A parabolic quantum dot with Rashba coupling in a magnetic field

An electron in the continuum plane has H = ½π² + 4.5r² + 0.25(σ_xπ_y − σ_yπ_x) − 0.25σ_z, with π = p + 1.25(−y, x) for a field B = 2.5, Pauli matrices σ and ħ = m = e = 1. Enclose E, the lowest level with J = L_z + σ_z/2 = −1/2.

Bounds, including intermediate ones, are rounded outwards (lower ones down, upper ones up). Relative gaps and percentages come from the printed numbers.

The Fock–Darwin frequencies are Ω = √(9 + 1.5625) = 3.25 and Ω ± B/2 = 4.5 and 2. With n₊ and n₋ circular quanta, L_z = n₊ − n₋ and the energy is 3.25 + 4.5n₊ + 2n₋ − 0.25σ_z. The coupling raises n₊ while turning ↑ to ↓, with the squared element (0.25·4.5)²(n₊ + 1)/3.25 = (81/208)(n₊ + 1), and raises n₋ while turning ↓ to ↑, with (1/13)(n₋ + 1). The sector is a chain with energies aᵢ and bonds bᵢ from i to i + 1:
i | n₊, n₋, spin | aᵢ | bᵢ²
0 | 0, 0, ↓ | 3.5 | 1/13
1 | 0, 1, ↑ | 5 | 81/208
2 | 1, 1, ↓ | 10 | 2/13
3 | 1, 2, ↑ | 11.5 | 81/104
4 | 2, 2, ↓ | 16.5 | 3/13
5 | 2, 3, ↑ | 18 | 243/208

Read as a gauge field, the coupling costs 0.0625, and the diamagnetic inequality gives H ≥ 3 − 0.0625 − 0.25 = 2.6875. Completing a square on each mode instead leaves 3.25 − 0.25 − 9/104 for ↑ and 3.25 + 0.25 − 1/26 for ↓, so H ≥ 303/104.

Cutting the chain gives upper bounds. For lower bounds, Cauchy–Schwarz trades each bond b of the tail for shifts −w and −b²/w of its two sites. If the tail then stays above ε, there are at most as many levels below ε as negative pivots dᵢ = aᵢ − ε − bᵢ²/dᵢ₊₁.

Keep 3 sites, with w alternating between 0.02 and 0.06 from b₂ on. Site 3 becomes 11.5 − 0.06 − (2/13)/0.02 ≥ 3.7476923, and site 4 becomes 16.5 − 0.02 − (81/104)/0.06 ≥ 3.4992307. Every two sites these rise by 2.7 and 0.0096. At ε = 3.4484408:
  d₂ = 6.5515592 − 0.02 ≈ 6.5315592
  d₁ = 1.5515592 − (81/208)/6.5315592 ≈ 1.49193744
  d₀ = 0.0515592 − (1/13)/1.49193744 ≈ 0.000000016
With no negative pivots, E ≥ 3.4484408. The plain cut at ε = 3.4484469 has
  d₂ = 6.5515531
  d₁ = 1.5515531 − (81/208)/6.551553 ≈ 1.49211329
  d₀ = 0.0515531 − (1/13)/1.49211329 ≈ −0.0000000076
With one negative pivot, E ≤ 3.4484469.

Keep 4 sites, with w alternating between 0.06 and 0.016 from b₃ on. Site 4 becomes 16.5 − 0.016 − (81/104)/0.06 ≥ 3.503230769, and site 5 becomes 18 − 0.06 − (3/13)/0.016 ≥ 3.516923076. Every two sites these rise by 0.0096 and 1.7. At ε = 3.448441043:
  d₃ = 8.051558957 − 0.06 ≈ 7.99156
  d₂ = 6.551558957 − (2/13)/7.99156 ≈ 6.5323079
  d₁ = 1.551558957 − (81/208)/6.5323079 ≈ 1.491944027
  d₀ = 0.051558957 − (1/13)/1.491944027 ≈ 0.00000000068
With no negative pivots, E ≥ 3.448441043. The plain cut at ε = 3.448441088 has
  d₃ = 8.051558912
  d₂ = 6.551558912 − (2/13)/8.05156 ≈ 6.53245129
  d₁ = 1.551558912 − (81/208)/6.53245129 ≈ 1.4919452908
  d₀ = 0.051558912 − (1/13)/1.4919452908 ≈ −0.00000000065
With one negative pivot, E ≤ 3.448441088.

In exact arithmetic, with gaps relative to the oscillator energy 3.25:
sites | first w | lower | upper | relative gap | seconds
1 | 0.052 | 3.447 | 3.501 | 0.017 | 0.04
2 | 0.06 | 3.4484 | 3.4504 | 6.2e-4 | 0.04
3 | 0.02 | 3.4484408 | 3.4484469 | 1.9e-6 | 0.04
4 | 0.06 | 3.448441043 | 3.448441088 | 1.4e-8 | 0.05

The eigenstate's weights on sites 0 to 3 are about 0.96630, 0.03339, 3.0e-4 and 7.3e-7 (uncertified). They give ⟨σ_z⟩ ≈ −0.933. Second-order perturbation theory from site 0 gives 3.5 − (1/13)/1.5 ≈ 3.448718, which is above the best upper bound by 0.0085% of 3.25.

The lowest level at six values of J:
J | without the coupling | lower | upper
3/2 | 7.5 | 7.34846 | 7.34847
1/2 | 3 | 2.92311 | 2.92312
−1/2 | 3.5 | 3.44844 | 3.44845
−3/2 | 5.5 | 5.40013 | 5.40014
−5/2 | 7.5 | 7.35454 | 7.35455
−7/2 | 9.5 | 9.31124 | 9.31125
Of these, J = 1/2 is the lowest. Any other J has n₊ ≥ 2 or n₋ ≥ 4, so its quanta carry at least 8. Completing squares with a share 0.1 of that energy absorbs the coupling, and leaves at least 3.25 + 0.9·8 + min(−0.25 − (9/104)/0.1, 0.25 − (1/26)/0.1) ≥ 9.334, so J = 1/2 is the ground state.